Limits on short-range order in an alloy on the pyrochlore lattice

The infinite pyrochlore lattice has sites (0,0,0), (1,1,0), (1,0,1), (0,1,1), repeated with periods (2,2,0), (2,0,2) and (0,2,2), with metric R² = x² + y² + z². A fraction θ of the sites hold solute atoms (n = 1), and the rest host atoms (n = 0). Each symmetry class of pairs has a mean P = ⟨nᵢnⱼ⟩ and a Warren–Cowley parameter α = (P − θ²)/(θ − θ²).

class | R² | example | pairs per site
1 | 2 | (0,0,0) to (1,1,0) | 3
2 | 6 | (0,0,0) to (2,−1,1) | 6

Bound α₂ from both sides, over all arrangements with (θ, α₁) = (1/2, 0.7), (1/2, −0.2), (1/3, −0.25), (1/3, 0.15) or (1/3, −0.05).

An inequality that holds in every state of a small cluster can be averaged over all the cluster's symmetry images. That makes it a linear constraint on the moments (θ, P₁, P₂) in any configuration, periodic or not. Below, a, b, c, … are the values on a cluster's sites, in order, and brackets give the classes of their pairs. Coexisting domains of periodic structures attain any weighted mean of their moments.

For (1/2, 0.7), P = (1 + α)/4.
On the equilateral triangle a (0,0,0), b (1,1,0), c (1,0,1) [all pairs in class 1], the integer N = a+b+c has ⟨N⟩ = 3θ and ⟨N²⟩ = 3θ + 6P₁, so (N−1)(N−2) ≥ 0 gives L₁ = 1 − 3θ + 3P₁ ≥ 0.
P₁ = (3θ + L₁ − 1)/3 ≥ 1/6, so α₁ ≥ −1/3. Let I be solute atoms only where z ≡ 0 mod 2 (4-site cell, space group Imma), with moments (1/2, 1/6, 1/6). Pure I attains it.
On (0,0,0), (1,1,0) [in class 1], L₂ = ⟨b(1−a)⟩ = θ − P₁ ≥ 0.
P₁ = θ − L₂ ≤ 1/2, so α₁ ≤ 1. Let II be the pure host, with moments (0, 0, 0). Let III be the pure solute, with moments (1, 1, 1). The mixture (1/2) II + (1/2) III attains it.

Now fix α₁ = 0.7, so that P₁ = 17/40.
On the triangle a (−1,−1,0), b (0,0,0), c (1,0,1) [ab, bc in class 1; ac in 2], (a−b+c)(a−b+c−1) ≥ 0 gives L₃ = θ − 2P₁ + P₂ ≥ 0.
P₂ = 2P₁ + L₃ − θ ≥ 7/20, so α₂ ≥ 2/5. Let IV be solute atoms only at (0,0,0), (1,1,0), (1,0,1), (0,1,1), with periods (4,0,0), (0,4,0), (0,0,4) (16-site cell, space group P-43m), with moments (1/4, 1/8, 0). The mixture (1/20) II + (3/5) IV + (7/20) III attains it.
On (0,0,0), (1,1,0), (2,−1,1) [ab in 1; ac, bc in 2], (a+b−c)(a+b−c−1) ≥ 0 gives L₄ = θ + P₁ − 2P₂ ≥ 0.
P₂ = (θ + P₁ − L₄)/2 ≤ 37/80, so α₂ ≤ 17/20. Let V be solute atoms only at (0,0,0), (3,2,1), (1,3,2), (2,1,3), with periods (4,0,0), (0,4,0), (0,0,4) (16-site cell, space group P4₃32), with moments (1/4, 0, 1/8). The mixture (11/40) II + (3/10) V + (17/40) III attains it. These bounds on α₂ span 23% of a lone pair's range, −1 to 1. They rule out α₂ = 0.

For (1/2, −0.2), P = (1 + α)/4, so P₁ = 1/5.
On (2,2,0), (1,0,1), (3,1,2) [all pairs in class 2], (a+b+c−1)(a+b+c−2) ≥ 0 gives L₅ = 1 − 3θ + 3P₂ ≥ 0.
P₂ = (3θ + L₅ − 1)/3 ≥ 1/6, so α₂ ≥ −1/3. Let VI be solute atoms only where y ≡ 0, 1 mod 4 (8-site cell, space group P-4m2), with moments (1/2, 1/3, 1/6). The mixture (4/5) I + (1/5) VI attains it.
P₂ = (θ + P₁ − L₄)/2 ≤ 7/20, so α₂ ≤ 2/5. Let VII be solute atoms only where 2x + y ≡ 0, 3 mod 4 (8-site cell, space group P4₁22), with moments (1/2, 1/6, 1/3). The mixture (2/15) V + (4/5) VII + (1/15) III attains it. These bounds on α₂ span 37% of a lone pair's range, −1 to 1.

For (1/3, −0.25), P = (1 + 2α)/9, so P₁ = 1/18.
On the tetrahedron a (−1,−1,0), b (0,0,0), c (1,0,1), d (0,1,1) [ab, bc, bd, cd in 1; ac, ad in 2], N = a+b+c+d has ⟨N⟩ = 4θ and ⟨N²⟩ = 4θ + 8P₁ + 4P₂, so (N−1)(N−2) ≥ 0 gives L₆ = 1 − 4θ + 4P₁ + 2P₂ ≥ 0.
P₂ = (4θ + L₆ − 1 − 4P₁)/2 ≥ 1/18, so α₂ ≥ −1/4. Let VIII be solute atoms only where x + y + z ≡ 0 mod 4 (4-site cell, space group R-3m), with moments (1/4, 0, 0). The mixture (2/3) VIII + (1/3) I attains it.
P₂ = (θ + P₁ − L₄)/2 ≤ 7/36, so α₂ ≤ 3/8. The mixture (2/3) V + (1/3) VII attains it. These bounds on α₂ span 42% of a lone pair's range, −1/2 to 1.

For (1/3, 0.15), P = (1 + 2α)/9, so P₁ = 13/90.
On a (2,0,−2), b (0,2,−2), c (0,−1,−1), d (−1,0,−1), e (3,0,−1), f (2,1,−1), g (1,2,−1), k (0,3,−1), l (0,0,0), m (1,1,0), o (2,2,0), p (2,−1,1), r (1,0,1), s (0,1,1), t (−1,2,1), u (3,2,1), v (2,3,1), w (2,0,2), β (0,2,2), add these lines, whose means follow the arrows:
  4(f + g + l + o + r + s) − 3(a + b + c + d + e + k + p + t + u + v + w + β) − 14m → −26θ
  −2(af + bg + cl + dl + ef + gk + ou + ov + pr + rw + st + sβ) − 4(fm + gm + lm + mo + mr + ms) → −48P₁
  5(am + bm + cm + dm + em + km + mp + mt + mu + mv + mw + mβ) + 4(ac + bd + ep + kt + uw + vβ) + 2(fl + fr + gl + gs + or + os) → 96P₂
  2(ab + cp + dt + eu + kv + wβ) − (al + bl + cf + dg + er + fp + gt + ks + ow + oβ + ru + sv) → 0, in a further class 3, with R² = 8
  ad + ap + bc + bt + ce + dk + ew + kβ + pu + tv + uβ + vw − (ar + bs + cg + df + el + fw + gβ + kl + op + ot + rv + su) → 0, in a further class 4, with R² = 10
Over 2¹⁹ states the least sum is −14, so L₇ = 7 − 13θ − 24P₁ + 48P₂ ≥ 0.
P₂ = (13θ + 24P₁ + L₇ − 7)/48 ≥ 1/60, so α₂ ≥ −17/40. Let IX be solute atoms only where z ≡ 0 mod 3 (12-site cell, space group I4₁/amd), with moments (1/3, 1/9, 0). Let X be solute atoms only where 3x + z ≡ 0, 1, 3, 4 mod 12 (24-site cell, space group P2/c), with moments (1/3, 1/6, 1/36). The mixture (2/5) IX + (3/5) X attains it.
P₂ = (θ + P₁ − L₄)/2 ≤ 43/180, so α₂ ≤ 23/40. The mixture (1/10) II + (34/45) V + (13/90) III attains it. These bounds on α₂ span 67% of a lone pair's range, −1/2 to 1.

For (1/3, −0.05), P = (1 + 2α)/9, so P₁ = 1/10.
On a cluster of 18 sites, optimized weights (not listed), checked on all 2¹⁸ states, give L₈ = 16 − 64θ + 48P₁ + 53P₂ ≥ 0.
P₂ = (64θ + L₈ − 16 − 48P₁)/53 ≥ 8/795, so α₂ ≥ −241/530. The mixture (2/15) VIII + (4/5) IX + (1/15) I only reaches −9/20.
P₂ = (θ + P₁ − L₄)/2 ≤ 13/60, so α₂ ≤ 19/40. The mixture (38/45) V + (1/15) VII + (4/45) III attains it. These bounds on α₂ span 62% of a lone pair's range, −1/2 to 1.

The searches whose results were kept took 3 s.